Ground state of 22 particles with the logarithmic repulsion −ln r on a prolate spheroid

22 identical classical particles lie on the spheroid ρ² + (z/3)² = 1 (ρ is the distance from the z axis). Each of the 231 pairs adds v = −ln r, with r the straight-line distance. Enclose the lowest energy E₀ over all configurations.

Bounds are rounded outwards (lower ones down, upper ones up). Gaps come from the printed bounds.

The tangent in r² at r = 4.34 gives v ≥ −0.96788 − 0.026546r² (rounded outwards). All points lie in a ball of squared radius 9, so Σ_pairs r² ≤ 4356, and E₀ ≥ −340. A regular 22-gon at ρ = 1 has the distances 0.285, 0.563, 0.831, 1.081, 1.31, 1.511, 1.683, 1.819, 1.919, 1.98, 2. Unrounded, they give v = 1.2566, 0.57365, 0.18533, −0.078147, −0.26981, −0.41310, −0.52028, −0.59843, −0.65180, −0.68292, −0.69315, so E₀ ≤ −34.

The best of 600 numerical descents (point group D2h), with its particles grouped by place on the meridian, and with distances and energies from the unrounded positions:
particles | ρ | z | azimuths φ (°) | nearest r | Σv within
2 | 0.183 | 2.949 | 0 180 | 0.366 | 1.006
2 | 0.438 | 2.698 | 90 270 | 0.537 | 0.133
2 | 0.651 | 2.277 | 0 180 | 0.82 | −0.264
2 | 0.842 | 1.619 | 90 270 | 1.152 | −0.521
2 | 0.959 | 0.855 | 0 180 | 1.455 | −0.651
2 | 1 | 0 | 90 270 | 1.627 | −0.693
2 | 0.959 | −0.855 | 0 180 | 1.455 | −0.651
2 | 0.842 | −1.619 | 90 270 | 1.152 | −0.521
2 | 0.651 | −2.277 | 0 180 | 0.82 | −0.264
2 | 0.438 | −2.698 | 90 270 | 0.537 | 0.133
2 | 0.183 | −2.949 | 0 180 | 0.366 | 1.006
Pairs between rows add −199.329. The total, verified and rounded up, gives E₀ ≤ −200.61.

Let K(x, x′) = Σ_m K_m(s, s′) cos m(φ − φ′), s being the place on the meridian. If each K_m is a positive semidefinite form in a few functions of s, then Σ_ij K, with i = j included, is a sum of squares. Subtracting it and sharing the one-body terms among the pairs gives E₀ ≥ 231 min [v − 2K(x, x′) + W(x) + W(x′)] with W = −K(x, x)/21. With functions adapted to the trial configuration above, a semidefinite program picks K at sampled positions, and the minimum is then bounded rigorously on small cells that cover all positions. Its dual, the relaxed optimum, is a pair distribution that no configuration need have. The table gives its (uncertified) particle count and mean z in zones cut midway between the rows above. Gaps are relative to 22a|v′(a)| = 22.0, with a = 0.820 the median nearest distance.
functions for m = 0, 1, … | relaxed optimum | lower bound | gap | seconds
7 3 | 3.18 at 2.96, 2.19 at 2.65, 0.84 at 2.19, 1.55 at 1.74, 2.56 at 0.85, 1.35 at 0.01, 2.53 at −0.84, 1.46 at −1.73, 0.97 at −2.16, 2.12 at −2.64, 3.25 at −2.96 | −211.4 | 49% | 6.8
8 6 3 | 3.41 at 3, 0.78 at 2.53, 1.83 at 2.29, 2.57 at 1.58, 1.84 at 0.63, 1.14 at 0.01, 1.82 at −0.62, 2.57 at −1.58, 1.83 at −2.28, 0.79 at −2.53, 3.42 at −3 | −206.20 | 25% | 8.5
11 9 7 4 | 2.41 at 2.99, 1.73 at 2.62, 2.04 at 2.26, 1.71 at 1.62, 2.15 at 0.86, 1.93 at ≈0, 2.1 at −0.86, 1.76 at −1.62, 2.07 at −2.27, 1.67 at −2.63, 2.43 at −2.99 | −202.23 | 7.4% | 9.3
13 12 11 9 7 4 1 | 2.08 at 2.99, 2.22 at 2.64, 1.91 at 2.22, 1.66 at 1.59, 1.92 at 0.95, 2.44 at −0.01, 1.89 at −0.95, 1.66 at −1.59, 1.9 at −2.21, 2.23 at −2.64, 2.09 at −2.99 | −201.44 | 3.8% | 20
13 12 12 12 11 8 6 3 | 2.07 at 2.99, 2.17 at 2.65, 1.93 at 2.23, 1.71 at 1.59, 1.94 at 0.94, 2.35 at ≈0, 1.96 at −0.94, 1.69 at −1.59, 1.96 at −2.23, 2.14 at −2.65, 2.08 at −2.99 | −201.42 | 3.7% | 16

Of the best kernel's gap of 0.81 (with shares from unrounded values), 15% is the trial's Σ_ij K, led by m = 0 (15%). Passing from sampled positions to whole cells loses 9%, and the rest is pairs above the minimum.

The number n of particles with |z| < 3 cos(15π/32) ≈ 0.294 is 2 in the trial and 1.55 in the best kernel's relaxed optimum. Adding up the table's zones by their means would give 2.35, but the cut runs through a zone. Once n is fixed, pairs with two, one or no particles there can have separate minima. For n = 2 a new kernel gives 1 × (−0.8716) + 40 × (−0.87177) + 190 × (−0.87205) ≥ −201.44. One more kernel is made for n = 0 to 1 together and one for n = 3 to 22 together (37 s in all), and each n takes the best bound from any kernel, the earlier ones included:
n | E, at least
0 to 3 | −201.42
4 | −201.39
5 | −201.36
6 | −201.33
7 | −201.31
8 | −201.28
9 | −201.26
10 | −201.23
11 | −201.21
12 | −201.19
13 | −201.17
14 | −201.16
15 | −201.14
16 | −201.13
17 | −201.11
18 | −201.10
19 to 20 | −201.09
21 | −201.08
22 | −201.07
No value of n is ruled out. In all, −201.42 ≤ E₀ ≤ −200.61, a gap of 3.7% against the tangent's 634%.